Choosing moments to bound the energy of a C₁₂H₁₂ non-Kekulé diradical with one hexagon in the Hubbard model

The molecule is C₁₂H₁₂, with the SMILES [CH2]C(=C)c1c([CH2])cccc1C=C. Its 12 carbons, numbered in that order, have one π orbital each, and the 12 bonds are 1–2–3, 4–5–6, 7–8–9–10–11–12, 2–4, 4–10 and 5–7. The Hamiltonian is H = −t Σ hᵢⱼ + U Σ nᵢ↑nᵢ↓, where hᵢⱼ = Σσ (c†ᵢσ cⱼσ + h.c.) hops along a bond. Here t = 1 and U = 3, so energies are in units of t.

E₀ is the lowest energy of this finite lattice model with 12 π electrons. Which of 12 families of constraints raise a lower bound on it most?

Bounds are rounded outwards (lower ones down, upper ones up). Unless stated otherwise, gaps and percentages come from the printed numbers.

The Hückel levels are ±2.343, ±1.618, ±1.531, ±1.080, ±0.618 and 0 (twice), so 12 free electrons leave an open shell, with two in the two orbitals at 0, at a total of −14.38. With the interaction, the best determinant found, with Sᶻ = 1, gives E₀ ≤ −6.9655, and a Lanczos vector of spin 1 over 853,776 determinants gives E₀ ≤ −8.0112. Their difference, 1.0457, serves as the correlation energy.

A ground state makes the matrix ⟨A†B⟩ positive semidefinite for A, B in any list of operators, and has ⟨A†(Σnᵢ − 12)⟩ = 0, so the least ⟨H⟩ under these conditions is a lower bound. The first list has 1, cᵢσ, nᵢ, nᵢ↑nᵢ↓, cᵢ↑cᵢ↓, the spins Sᵢ and their adjoints. Averaging over spin rotations, particle–hole conjugation and the symmetry (1↔3) leaves 265 unknown moments, and the bound is −14.3797, which up to rounding is no better than dropping the interaction. No state has the optimal moments found. They make atom 11 empty, single and double with probabilities p₀ = 0.000, p₁ = 1.000 and p₂ = 0.000, for which Cauchy–Schwarz limits √(⟨h₁₀,₁₁⟩² + ⟨h₁₁,₁₂⟩²) to √(8p₁)(√p₀ + √p₂) = 0.00, yet they have √(0.828² + 1.813²) = 1.99.

At atom 2 the equations of motion are
  [c₂↑, H] = −c₁↑ − c₃↑ − c₄↑ + 3n₂↓c₂↑,
  [n₂↓c₂↑, H] = 3n₂↓c₂↑ − (n₂↓c₁↑ − S⁻₂c₁↓ + c†₁↓c₂↑c₂↓) − (n₂↓c₃↑ − S⁻₂c₃↓ + c†₃↓c₂↑c₂↓) − (n₂↓c₄↑ − S⁻₂c₄↓ + c†₄↓c₂↑c₂↓).
They suggest some of these 12 candidates, each taken together with adjoints, spin-rotated images and i ↔ j:
- Hubbard operators: nᵢ↓cᵢ↑ on the 12 atoms
- bond hops: c†ᵢσ cⱼσ′ on the 12 bonds
- bond pairs: cᵢσ cⱼσ′ on the 12 bonds
- spin-dressed electrons: Sᶻᵢcⱼ↑ + S⁻ᵢcⱼ↓ on the 12 bonds
- charge-dressed electrons: nᵢcⱼ↑ on the 12 bonds
- pair-dressed holes: c†ⱼ↓cᵢ↑cᵢ↓ on the 12 bonds
- electron triples: cᵢ↑cᵢ↓cⱼ↑ on the 12 bonds
- distant spin dressings: Sᶻᵢcₖ↑ + S⁻ᵢcₖ↓ on the 16 pairs i, k two bonds apart
- distant charge dressings: nᵢcₖ↑ on the 16 pairs i, k two bonds apart
- two-site density matrices: ρ ⪰ 0 on the 12 bonds
- three-site density matrices: ρ ⪰ 0 on the 16 connected triples
- stationarity conditions: ⟨[H, A†B]⟩ = 0, true of any eigenstate, for A and B of the form cᵢ↑ or nᵢ↓cᵢ↑

Each round tries every candidate left. The table gives the share of the remaining gap that it closes, and the best is kept. A row ends when its family is kept, and too large means over 3500 moments. We stop after six rounds. Figures for sets whose bounds aren't printed use unrounded values.

candidate | round 1 | round 2 | round 3 | round 4 | round 5 | round 6
Hubbard operators | 85%
bond hops | 81% | 5% | 12% | 1% | 1% | 0.2%
bond pairs | 47% | 0% | 0% | 0% | 0% | 0.1%
spin-dressed electrons | 0% | 57%
charge-dressed electrons | 61% | 19% | 6% | 6%
pair-dressed holes | 50% | 8% | 3% | 4% | 21%
electron triples | 0% | 0% | 0% | 0% | 0% | 0.1%
distant spin dressings | 0% | 35% | 44%
distant charge dressings | 0% | 7% | 4% | 2% | 15% | too large
two-site density matrices | 36% | 0% | 0.1% | 0.4% | 1% | 0.1%
three-site density matrices | 71% | 25% | 32% | 6% | 12% | 10%
stationarity conditions | 0% | 0% | 1% | 0.5% | 1% | 8%

round | added | moments | largest block | seconds for the kept set | E₀ ≥ | gap/correlation energy
1 | Hubbard operators | 346 | 22 | 0.2 | −8.9698 | 92%
2 | spin-dressed electrons | 643 | 44 | 0.4 | −8.4188 | 39%
3 | distant spin dressings | 1345 | 73 | 2.2 | −8.2375 | 22%
4 | charge-dressed electrons | 1998 | 95 | 5.3 | −8.2229 | 20%
5 | pair-dressed holes | 2815 | 117 | 11 | −8.1775 | 16%
6 | three-site density matrices | 3065 | 117 | 19 | −8.1605 | 14%

The spin-dressed electrons work together with the Hubbard operators: they raise the bound by under 0.001 in round 1, but by 0.5510 in round 2. Once the Hubbard operators are in, the gain from bond hops falls from 5.153 to 0.047. Leaving one family out of the final set multiplies its gap by 2.8 (Hubbard operators), 2.2 (spin-dressed electrons), 1.35 (distant spin dressings), 1.19 (charge-dressed electrons), 1.25 (pair-dressed holes) and 1.11 (three-site density matrices).

Here are some uncertified moments of the optima found, beside the symmetry-averaged trial state's. Spin correlations are left out where the energy needn't fix them yet.

moment | round 1 | round 2 | round 6 | trial state
⟨n₁↑n₁↓⟩ | 0.057 | 0.068 | 0.075 | 0.077
⟨n₂↑n₂↓⟩ | 0.144 | 0.142 | 0.150 | 0.151
⟨n₄↑n₄↓⟩ | 0.116 | 0.135 | 0.148 | 0.154
⟨n₅↑n₅↓⟩ | 0.142 | 0.144 | 0.155 | 0.160
⟨n₆↑n₆↓⟩ | 0.060 | 0.070 | 0.073 | 0.074
⟨n₇↑n₇↓⟩ | 0.106 | 0.121 | 0.131 | 0.137
⟨n₈↑n₈↓⟩ | 0.121 | 0.129 | 0.136 | 0.143
⟨h₁₂⟩ | 1.130 | 1.077 | 1.071 | 1.093
⟨h₂₄⟩ | 0.806 | 0.791 | 0.788 | 0.720
⟨h₄₅⟩ | 0.898 | 0.906 | 0.920 | 0.941
⟨h₄,₁₀⟩ | 0.974 | 1.004 | 1.032 | 1.042
⟨h₅₆⟩ | 1.155 | 1.077 | 1.057 | 1.026
⟨h₅₇⟩ | 0.964 | 0.962 | 0.974 | 0.973
⟨h₇₈⟩ | 1.180 | 1.185 | 1.204 | 1.208
⟨S₁·S₂⟩ | – | −0.332 | −0.294 | −0.303
⟨S₂·S₄⟩ | – | −0.218 | −0.143 | −0.111
⟨S₄·S₅⟩ | – | −0.239 | −0.177 | −0.181
⟨S₄·S₁₀⟩ | – | −0.273 | −0.232 | −0.221
⟨S₅·S₆⟩ | – | −0.317 | −0.287 | −0.263
⟨S₅·S₇⟩ | – | −0.259 | −0.208 | −0.199

With the multipliers checked in interval arithmetic, the families kept give −8.1605 ≤ E₀ ≤ −8.0112. For other values of U, here is the bracket with the first list and Hubbard operators, and the share of it that one more family closes.

U | 1 | 2 | 4 | 8 | 16
E₀ ≤ | −11.827 | −9.711 | −6.686 | −3.811 | −1.983
E₀ ≥ | −12.140 | −10.370 | −7.852 | −5.077 | −2.849
bond hops | 1% | 3% | 6% | 5% | 3%
bond pairs | 0% | 0% | 0% | 0% | 0%
spin-dressed electrons | 63% | 61% | 55% | 55% | 58%
charge-dressed electrons | 14% | 18% | 20% | 20% | 16%
pair-dressed holes | 10% | 9% | 7% | 5% | 2%
electron triples | 0% | 0% | 0% | 0% | 0%
distant spin dressings | 54% | 44% | 30% | 20% | 10%
distant charge dressings | 18% | 11% | 5% | 2% | 0.3%
two-site density matrices | 0% | 0% | 0% | 0% | 0%
three-site density matrices | 25% | 24% | 26% | 32% | 36%
stationarity conditions | 0% | 0% | 0% | 0% | 0%